Consistent marginals for the spin-(1, ½) XY two-leg ladder with single-ion anisotropy

Each cell n ∈ ℤ has spins aₙ and bₙ of lengths 1 and ½ (ħ = 1), and

H = Σₙ [−aˣₙaˣₙ₊₁ − bˣₙbˣₙ₊₁ − 0.5 (aʸₙaʸₙ₊₁ + bʸₙbʸₙ₊₁ + aʸₙbʸₙ) − aˣₙbˣₙ − 0.25 (aᶻₙ)²].

Bound the ground-state energy per cell, e, by requiring a cluster's density matrix to look translation invariant.

Gaps and percentages come from the printed, rounded numbers, unless stated otherwise.

On the consecutive sites a₁, b₁, a₂, b₂, a₃ (written a₁…a₃), sharing each term equally among its copies gives

K = −(1/2) (aˣ₁aˣ₂ + aˣ₂aˣ₃ + bʸ₁bʸ₂ + aˣ₁bˣ₁ + aˣ₂bˣ₂) − bˣ₁bˣ₂ − (1/4) (aʸ₁aʸ₂ + aʸ₂aʸ₃ + aʸ₁bʸ₁ + aʸ₂bʸ₂) − (1/12) [(aᶻ₁)² + (aᶻ₂)² + (aᶻ₃)²],

whose translates add up to H. The sectors of K begin at −1.929679 for even parity of the number of steps down from all spins up and −1.929801 for odd. So e ≥ −1.92981 (bounds are verified and rounded outwards). Averaged over translations, the true state has the same reduced density matrix (marginal) on a₁b₁a₂ and a₂b₂a₃, and minimizing ⟨K⟩ under that condition raises the bound to −1.9194. To see what matters, each row below requires one more operator to have the same mean on all its copies in the cluster. Each was picked for its gain and simplicity, from up to 13 tried at that step.

operator | copies' means in the previous optimal density matrix | e ≥ | part of the full gain so far | lost if only this row is dropped (from unrounded values)
(aˣₙ)² | 0.985, 0.977, 0.989 | −1.9260 | 37% | 21%
aᶻₙbᶻₙ | −0.061, −0.027 | −1.9238 | 58% | 2%
aᶻₙaᶻₙ₊₁ | −0.072, −0.092 | −1.9235 | 61% | 11%
(aᶻₙ)² | 0.520, 0.513, 0.529 | −1.9233 | 63% | 1%
bᶻₙaᶻₙ₊₁ | 0.001, −0.007 | −1.9232 | 63% | 22%
bʸₙaʸₙ₊₁ | 0.021, 0.014 | −1.9213 | 82% | 21%
aˣₙbˣₙ(aˣₙ₊₁)² | 0.471, 0.469 | −1.9209 | 86% | 3%

The multipliers of these conditions add terms that cancel between translates. Rounded, they give the certificate

K′ = −0.5 aˣ₁aˣ₂ − 0.5 aˣ₂aˣ₃ − bˣ₁bˣ₂ − 0.25 aʸ₁aʸ₂ − 0.25 aʸ₂aʸ₃ − 0.5 bʸ₁bʸ₂ − 0.5 aˣ₁bˣ₁ − 0.5 aˣ₂bˣ₂ − 0.25 aʸ₁bʸ₁ − 0.25 aʸ₂bʸ₂ − 0.06 (aᶻ₁)² − 0.11 (aᶻ₂)² − 0.08 (aᶻ₃)² + 0.1 (aˣ₁)² − 0.48 (aˣ₂)² + 0.38 (aˣ₃)² − 0.04 aᶻ₁bᶻ₁ + 0.04 aᶻ₂bᶻ₂ + 0.06 aᶻ₁aᶻ₂ − 0.06 aᶻ₂aᶻ₃ + 0.68 bᶻ₁aᶻ₂ − 0.68 bᶻ₂aᶻ₃ + 0.68 bʸ₁aʸ₂ − 0.68 bʸ₂aʸ₃ + 0.28 aˣ₁bˣ₁(aˣ₂)² − 0.28 aˣ₂bˣ₂(aˣ₃)².

The sectors of K′ begin at −1.92089 for even parity and −1.92101 for odd. So e ≥ −1.9211. The last row's −1.9209 uses the multipliers before rounding, and the full −1.9194 uses all the conditions, in separate certificates.

Matrix-product states of bond dimension χ give e ≤ −1.9031 (χ = 2) and −1.9086 (χ = 4 to 32). The best product state found has −1.8781, so the correlation energy is about 0.0305. The table's three lower bounds impose no condition, equal means for the terms of H, and equal marginals. The gap from the third to −1.9086 is given relative to the correlation energy.

best cluster tried of each length | states | no condition | terms of H | marginals | gap | time
a₁…b₂ | 36 | −1.969 | −1.969 | −1.969 | 198% | 0.2 s
a₁…a₃ | 108 | −1.92981 | −1.926 | −1.9194 | 35% | 0.06 s
a₁…b₃ | 216 | −1.922 | −1.9139 | −1.9116 | 9.8% | 0.3 s
b₁…b₄ | 432 | −1.9207 | −1.9137 | −1.9100 | 4.6% | 2 s

Hence −1.9100 ≤ e ≤ −1.9086. The lower bound comes from the marginals on b₁…b₄, by a separate certificate that is not printed. On b₁…b₄, operators outside H close 73% of the gap left at −1.9137.

uncertified mean (a selection) | optimum on 5 spins | on 7 | trial state
aˣₙaˣₙ₊₁ | 0.974 | 0.976 | 0.979
bˣₙbˣₙ₊₁ | 0.247 | 0.245 | 0.245
aʸₙaʸₙ₊₁ | 0.093 | 0.079 | 0.067
bʸₙbʸₙ₊₁ | 0.063 | 0.021 | 0.022
aˣₙbˣₙ | 0.475 | 0.489 | 0.490
aʸₙbʸₙ | 0.033 | 0.039 | 0.039
(aᶻₙ)² | 0.519 | 0.522 | 0.522
(aˣₙ)² | 0.984 | 0.985 | 0.988

The optimum has entropy 0.37 bits on a₁…a₃ but 1.24 on a₁b₁a₂, a drop that no translation-invariant state can have. On b₁…b₄ the drop is 0.19 bits.

With coefficient g on O = (aᶻₙ)², equal marginals within a₁…b₃ and freshly optimized trial states with χ ≤ 16 give:

g | e ≥ | e ≤ | product state | gap | ⟨O⟩ at the optimum | in the trial state
−0.125 | −1.8472 | −1.8441 | −1.8133 | 10% | 0.509 | 0.510
−0.25 | −1.9116 | −1.9086 | −1.8781 | 9.8% | 0.521 | 0.522
−0.375 | −1.9776 | −1.9747 | −1.9445 | 9.6% | 0.534 | 0.535
−0.5 | −2.0451 | −2.0423 | −2.0125 | 9.4% | 0.547 | 0.547
−0.75 | −2.1849 | −2.1822 | −2.1531 | 9.3% | 0.572 | 0.572